Stability against breakup of ⁷Li p̄ π⁻ π⁻

Four point charges move in continuous three-dimensional space, with H = Σ pᵢ²/2mᵢ + Σᵢ<ⱼ qᵢqⱼ/rᵢⱼ and ħ = 1. Particles 1 to 4 are ⁷Li, p̄, π⁻, π⁻, with charges +3, −1, −1, −1 and masses 61.84, 8.88, 1.321, 1.321 in muon masses, so that energies are in muonic hartree. Only Coulomb forces act, and nothing decays. E is the bottom of the spectrum, at zero total momentum, with identical particles symmetric in space. Labels such as 12 name groups of particles. Is there a bound state, and by how much?

All bounds are rounded outwards (lower ones down, upper ones up). Percentages come from the printed numbers and, except the first trial function's, are rounded down.

By the HVZ theorem the continuum starts at the lowest breakup into two fragments. A trial energy proves binding only against lower bounds on those. A fragment with no attraction counts as 0, and a pair with attraction −g/r and ν = 1/mᵢ + 1/mⱼ has −g²/(2ν). Triples are bounded below by a verified local energy (Barta) or by their pairs. Upper bounds come from Gaussians or from their own breakups. Rounded outwards:
12 (⁷Li p̄): g = 3, ν = 1/61.84 + 1/8.88, energy [−34.943, −34.942]
13 (⁷Li π⁻), 14: g = 3, ν = 1/61.84 + 1/1.321, energy [−5.821, −5.820]
123 (⁷Li p̄ π⁻), 124: [−37.652, −37.589], at least 7.5% below its pair 12
134 (⁷Li π⁻ π⁻): [−9.430, −9.408], at least 61% below its pair 13

The breakups, up to symmetry, are:
fragments | their charges | energy
123 + 4 | +1, −1 | [−37.652, −37.589]
12 + 34 | +2, −2 | [−34.943, −34.942]
134 + 2 | +1, −1 | [−9.430, −9.408]
13 + 24 | +2, −2 | [−5.821, −5.820]
234 + 1 | −3, +3 | 0
The lowest is 123 + 4. If the lowest breakup has oppositely charged fragments, their 1/r tail binds them. Here every breakup is of that type. So the system is bound whatever a trial function gives.

A first trial function is exp(−Σ aᵢⱼrᵢⱼ²), with a₁₂ = 150, a₁₃ = a₁₄ = 1.3 and the rest zero. Its kinetic energy is (3/2)Σaν ≈ (3/2)(150 × 0.1288 + 2 × 1.3 × 0.7732) ≈ 32.0. Each ⟨1/r⟩ is √(8/(πΩ)), where Ω is the pair's resistance in a network of conductances aᵢⱼ: Ω₁₂ = 0.006667, Ω₁₃ = Ω₁₄ = 0.7692, Ω₂₃ = Ω₂₄ = 0.7759, Ω₃₄ = 1.538. The potential energy is −3 × 19.54 − 6 × 1.819 + 2 × 1.812 + 1.287 ≈ −64.6. The total, about −32.6, is 13% short of −37.652.

Sums of such Gaussians, symmetrized and with every aᵢⱼ locally optimized as a random search adds terms, under a growing cap on their widths, give in ball arithmetic the upper bounds U. Margins are relative, and rounded down.
Gaussians | U | margin below −37.652 | below −37.589 (no proof) | seconds
1 | −33.0 | −12.4% | −12.3% | 0.03
3 | −38.0 | 0.924% | 1.09% | 0.1
8 | −38.6 | 2.51% | 2.68% | 0.3
20 | −38.761 | 2.94% | 3.11% | 1.2
60 | −38.779 | 2.99% | 3.16% | 3.1
200 | −38.780 | 2.99% | 3.16% | 14

U first passes −37.652 with three Gaussians. The system is bound, by at least 1.12. A separate splitting of H into triples gives E ≥ −38.91, so the binding energy is at most 1.33.

In the last trial state (⟨1/r⟩ is rounded so as to raise the energy, and ⟨r⟩ is uncertified):
pairs | qᵢqⱼ | ⟨1/r⟩ | ⟨r⟩ | ⟨r⟩ of the pair alone
12 | −3 | 23.244 | 0.0646 | 0.0644
13, 14 | −3 | 2.2464 | 0.704 | 0.387
23, 24 | +1 | 2.1985 | 0.708 | –
34 | +1 | 1.2541 | 1.07 | –